Three strictly correlated dipoles in a row of two model atoms

On a continuous line, the density ρ is a sum of normalized peaks, with weights 2.1 for exp(−1.5|x|) and 0.9 for exp(−3|x − 3|). Pairs at distance d repel with w = 1/d³. V is the least mean repulsion of any plan, a joint distribution of the three positions with density ρ.

Bounds on the repulsion are rounded outwards (lower ones down, upper ones up), but the terms of a sum to the nearest. Gaps come from the printed numbers.

Let N(x) be the mean number to the left of x. For falling, convex w, Seidl's plan is optimal (Colombo, De Pascale and Di Marino): draw t uniformly from (0, 1), and put the dipoles where N(x) = t, t + 1 and t + 2. It keeps the count in every interval as steady as whole numbers allow. Here the dipoles' territories meet at x = −0.03 and 1.53.

To bound its energy, cut t into K equal slices. Since w is convex, a pair's mean repulsion in a slice is at least w at its mean distance (Jensen), and at most the chord of w there, drawn across all distances that the positions' ranges allow (w at the least, if they are unbounded). For K = 5, with the chords from unrounded positions:
t | ranges of the positions | mean positions | repulsion ≥ | ≤
0 to 0.2 | −∞ to −1.11, −0.03 to 0.10, 1.53 to 2.57 | −1.77, 0.03, 2.13 | 0.171 + 0.017 + 0.108 ≥ 0.29 | 1.05
0.2 to 0.4 | −1.11 to −0.64, 0.10 to 0.27, 2.57 to 2.88 | −0.85, 0.18, 2.75 | 0.915 + 0.021 + 0.059 ≥ 0.99 | 1.58
0.4 to 0.6 | −0.64 to −0.37, 0.27 to 0.49, 2.88 to 3.05 | −0.499, 0.376, 2.968 | 1.493 + 0.024 + 0.057 ≥ 1.57 | 2.40
0.6 to 0.8 | −0.37 to −0.18, 0.49 to 0.83, 3.05 to 3.28 | −0.273, 0.650, 3.152 | 1.272 + 0.025 + 0.064 ≥ 1.36 | 2.10
0.8 to 1 | −0.18 to −0.03, 0.83 to 1.53, 3.28 to ∞ | −0.104, 1.127, 3.629 | 0.536 + 0.019 + 0.064 ≥ 0.61 | 1.18

Averaging over the slices, with the last upper bound standing for V in gap/V:
K | V ≥ | V ≤ | gap/V | time
1 | 0.70 | no bound | – | <0.01 s
2 | 0.76 | 10.05 | 919% | 0.01 s
5 | 0.964 | 1.662 | 69% | 0.01 s
20 | 1.007 | 1.048 | 4.1% | 0.05 s
100 | 1.01080 | 1.01257 | 0.18% | 0.3 s
500 | 1.010954 | 1.011046 | 0.0091% | 1 s

The dual certificate is the Kantorovich potential u, whose slope at x is the leftward force from the other dipoles when one is at x. With u(−∞) = 0, uncertified and from unrounded positions:
x | ρ | N(x) | the others | u′ | u
−3 | 0.017 | 0.012 | 0.0, 1.6 | 0.04 | 0.05
−2.5 | 0.037 | 0.025 | 0.0, 1.7 | 0.09 | 0.08
−2 | 0.078 | 0.052 | 0.0, 1.9 | 0.20 | 0.15
−1.5 | 0.17 | 0.111 | 0.0, 2.2 | 0.55 | 0.32
−1 | 0.35 | 0.234 | 0.1, 2.6 | 1.87 | 0.85
−0.5 | 0.74 | 0.496 | 0.4, 3.0 | 5.29 | 2.61
0 | 1.6 | 1.050 | −2.0, 1.9 | 0.07 | 4.37
0.5 | 0.74 | 1.604 | −0.4, 3.1 | −5.21 | 2.66
1 | 0.35 | 1.867 | −0.1, 3.4 | −1.77 | 0.95
1.5 | 0.18 | 1.994 | 0.0, 4.5 | −0.50 | 0.46
2 | 0.15 | 2.070 | −1.8, 0.0 | −0.21 | 0.29
2.5 | 0.34 | 2.176 | −1.2, 0.1 | −0.10 | 0.22
3 | 1.4 | 2.538 | −0.4, 0.4 | −0.09 | 0.18
3.5 | 0.31 | 2.894 | −0.1, 1.1 | −0.11 | 0.12
4 | 0.071 | 2.975 | 0.0, 1.4 | −0.08 | 0.08

Moving the peaks, with their shapes fixed (K = 200):
centres | V ≥ | V ≤
0, 1.5 | 1.73608 | 1.73683
0, 2.25 | 1.15297 | 1.15356
0, 4.5 | 0.94866 | 0.94910
0, 6 | 0.93563 | 0.93607